Rydberg blockade on a king's graph with vacancies (14 atoms), at detuning Δ = 3

14 atoms sit on a square grid of spacing 1 (dots are empty):
  .  1  2  .  3
  4  5  .  6  .
  7  8  9  . 10
 11  . 12 13 14
A radius of 1.6 blockades 25 pairs. No such pair may be doubly excited. In units of half the Rabi frequency, H = −Σ σˣᵢ − Δk on the allowed configurations, where k counts excited atoms and Δ = 3. Bound the lowest energy E₀.

Bounds, including those on Hψ/ψ, ⟨k⟩ and the cliques' levels, are rounded outwards (lower ones down, upper ones up). Widths come from the printed bounds.

Keeping the blockade only inside the cliques {1,2}, {3,6}, {4,5,7,8}, {9,12}, {10,13,14}, {11} enlarges the space, which can only lower the energy. Each clique is then a superatom whose drive grows as √size, with lowest level −(3 + √(9 + 4×4))/2 = −4, −(3 + √(9 + 4×3))/2 > −3.792, −(3 + √(9 + 4×2))/2 > −3.562 and −(3 + √(9 + 4×1))/2 > −3.303, so E₀ ≥ −4 − 3.792 − 3×3.562 − 3.303 = −21.781.

Off-diagonal elements are ≤ 0, so E₀ ≥ min Hψ/ψ for any ψ > 0 (Barta). The N(k) configurations with k excitations leave at most F(k) atoms free to be excited. Take ψ = 1.47ᵏ. Then Hψ/ψ (last column) is lowest for an excited set that leaves the most free:
k | N | such a set | its free atoms | F | −k/1.47 − 3k − 1.47F ≥
0 | 1 | {} | {1…14} | 14 | −20.58
1 | 14 | {3} | {1,2,4,5,7…14} | 12 | −21.33
2 | 66 | {2,3} | {4,7…14} | 9 | −20.6
3 | 131 | {2,3,4} | {9…14} | 6 | −19.87
4 | 113 | {2,3,4,11} | {9,10,12,13,14} | 5 | −22.08
5 | 39 | {2,3,4,9,11} | {10,14} | 2 | −21.35
6 | 4 | {2,3,4,9,10,11} | {} | 0 | −22.09
So this ψ gives E₀ ≥ −22.09. From above, ψ = 4.2ᵏ weights the rows by N×17.64ᵏ, mostly k = 4 (5.5%), k = 5 (33.5%) and k = 6 (60.6%). The unrounded weights give ⟨k⟩ ≥ 5.5436, so E₀ ≤ −(3 + 2/4.2)⟨k⟩ ≤ −19.27.

Now let ψ be any function of k. Barta gives E₀ ≥ −21.66 if every ratio r(k) = ψ(k+1)/ψ(k) has F(k)r(k) ≤ 21.66 − 3k − k/r(k−1). Rounding each down:
  r(0) = 21.66/14 → 1.547
  r(1) = (21.66 − 3 − 1/1.547)/12 → 1.501
  r(2) = (21.66 − 6 − 2/1.501)/9 → 1.591
  r(3) = (21.66 − 9 − 3/1.591)/6 → 1.795
  r(4) = (21.66 − 12 − 4/1.795)/5 → 1.486
  r(5) = (21.66 − 15 − 5/1.486)/2 → 1.647
and finally 21.66 − 18 − 6/1.647 ≈ 0.017 ≥ 0. This is a tridiagonal eigenproblem with squared off-diagonals (k+1)F(k) = 14, 24, 27, 24, 25, 12. Rayleigh's upper bound replaces F(k) by its mean (k+1)N(k+1)/N(k), giving 14, 2²×66/14 ≈ 18.9, 3²×131/66 ≈ 17.9, 4²×113/131 ≈ 13.8, 5²×39/113 ≈ 8.63, 6²×4/39 ≈ 3.69.

Or each excited atom brings its own factor:
atoms | neighbours | factor | true occupation ≈
3 | 3: {6} | 2.68 | 0.92
11 | 11: {7,8} | 2.7 | 0.91
14 | 14: {10,13} | 1.71 | 0.43
1 | 1: {2,4,5} | 0.68 | 0.001
2 | 2: {1,5,6} | 2.68 | 0.91
10 | 10: {6,13,14} | 1.71 | 0.43
12 | 12: {8,9,13} | 1.71 | 0.43
4 | 4: {1,5,7,8} | 2.68 | 0.91
6 | 6: {2,3,9,10} | 0.77 | 0.0002
7 | 7: {4,5,8,11} | 0.58 | 0.001
13 | 13: {9,10,12,14} | 0.32 | 0.001
9 | 9: {5,6,8,12,13} | 1.71 | 0.43
5 | 5: {1,2,4,7,8,9} | 0.35 | 0.0003
8 | 8: {4,5,7,9,11,12} | 0.36 | <0.0001
Of the 368 configurations, none is worse than the first of these three:
  {5,6,11,12,14} excited, none free: −15 − 1/0.35 − 1/0.77 − 1/2.7 − 2/1.71 ≥ −20.696
  {1,6,8,13} excited, none free: −12 − 1/0.68 − 1/0.77 − 1/0.36 − 1/0.32 ≥ −20.673
  {1,6,7,12,14} excited, none free: −15 − 1/0.68 − 1/0.77 − 1/0.58 − 2/1.71 ≥ −20.664
So E₀ ≥ −20.696, against −22.09 with one factor.

Barta's and Rayleigh's bounds, each optimized separately, with parameters counted after symmetry and widths relative to the 2.3449 that driving provably gains below −18:
  ψ(k), from the two tridiagonal eigenvalues (6 parameters): [−21.6528, −19.3128], 99.8%
  a factor per excited atom (14 parameters, 0.1 s): [−20.6578, −20.3445], 13%
  × a function of k (19 parameters): [−20.4735, −20.3445], 5.5%
  × a factor per free atom (30 parameters, 0.2 s): [−20.3500, −20.3449], 0.22%
  × pair factors at distance 2 in the blockade graph (55 parameters, 0.6 s): [−20.3474, −20.3449], 0.11%
  eigenvector (all 368 configurations): [−20.3450, −20.3449]

Eigenvectors also give E₀ ≥ −19.0103 at Δ = 2.75 and −21.6987 at 3.25. By concavity in Δ, the ground state's ⟨k⟩ lies between 4(20.3449 − 19.0103) = 5.3384 and 4(21.6987 − 20.3449) = 5.4152. So a measurement finds one of the 4 maximum independent sets with probability ≥ ⟨k⟩ − 5 ≥ 0.3384 (numerically 0.52).